30 bosons on Haldane's sphere at 2l = 5 with V₀ repulsion

N = 30 bosons share the 6 orbitals of one Landau level on a sphere, a finite shell with l = 5/2. That is one flux quantum above the value 2l = (1/5) N − 2 of the Read–Rezayi ν = 5 state. With n_m the number of pairs of angular momentum 2l − m (m even), and Haldane's pseudopotentials V_m as coefficients,
H = n₀.
Bound the ground-state energy E.

After allowing for any numerical error, bounds are rounded outwards (lower ones down, upper ones up), and the certificate's constant down. Gaps come from the printed numbers.

The 3 numbers n_m ≥ 0 sum to 435. Spread evenly over the pair states they give 227.86, the mean energy of all 324,632 states. The occupations 11 0 0 0 19 0 of the L_z orbitals give E ≤ 159.96. An unrestricted condensate (30 ms) gives E ≤ 163.99. The best vector in 5,910 occupation states (0.3 s) gives E ≤ 151.28. Gaps to the best upper bound are given as shares of the 76.58 gained below that mean.

Minimizing ⟨H⟩ over mean n_m, under conditions that every state obeys, bounds E from below. The rank-k density multipole has the square G_k = 30 + 2 Σ R_k(m) n_m ≥ 0, where the 6j symbol in R_k(m) = 6(−1)^m{5/2 5/2 5−m; 5/2 5/2 k} makes it a polynomial in x = (5 − m)(6 − m)/17.5 − 1: R₁ = x, R₂ = (105 x² + 6 x − 35)/64.
With G₁ alone, the minimum 118.33 has n₀ = 355/3 and n₂ = 950/3, where R₁ ≈ 0.714, −0.314 and G₁ = 0. Dually, with rounded multipliers, every V_m ≥ 0.3055 + 0.9722 R₁, and Σ R_k n_m ≥ −15, so E ≥ 435·0.3055 − 15·0.9722 ≥ 118.30.
With G₁ and G₂ alone, the minimum 145.71 has n₀ = 1020/7, n₂ = 240 and n₄ = 345/7, where R₂ ≈ 0.357, −0.414, 0.657 and G₁ = G₂ = 0. Dually, again with rounded multipliers, every V_m ≥ 0.3716 + 0.6944 R₁ + 0.3704 R₂, so E ≥ 435·0.3716 − 15·1.0648 ≥ 145.67.
Each row gives the bound, and the multipole that its minimum violates most, both from unrounded n_m.
conditions | E ≥ | gap | worst multipole | time
G_k, k ≤ 1 | 118.33 | 43% | G₂ = −148 | <1 ms
G_k, k ≤ 2 | 145.71 | 7.3% | all ≥ 0 | <1 ms

A rounded certificate for the full linear program subtracts
0.347 G₁ + 0.185 G₂
from H, leaving the constant −15.96000 and pair energies ≥ 0.37140. So E ≥ 435·0.37140 − 15.96000 ≥ 145.59. The best trial state's excess of 5.69 over that sits, by unrounded values, in G₂ (96%), with the other 4% in smaller terms. The unrounded certificate, which isn't printed, proves the stronger 145.71.

In all, 145.71 ≤ E ≤ 151.28, with the lower bound from the unrounded certificate.

The mean n_m at each optimum, and the structure factor from all the unrounded n_m (uncertified):
m | x | spread evenly | linear program | best trial
0 | 0.71 | 227.86 | 145.71 | 151.28
2 | −0.31 | 145.00 | 240.00 | 224.62
4 | −0.89 | 62.14 | 49.29 | 59.10
G_k/30 for k = 1, …, 5, linear program: 0, 0, 7.14, 8.00, 5.27.
Best trial: 0.01, 0.99, 6.60, 7.45, 5.62.

With the same H and other fluxes:
2l | E ≥ | E ≤
3 | 228.00 | 228.21
4 | 173.57 | 173.58
5 | 145.71 | 151.28
6 | 119.22 | 122.42
The cusp E(4) + E(6) − 2E(5) lies between −9.77 and 4.58, which leaves its sign open.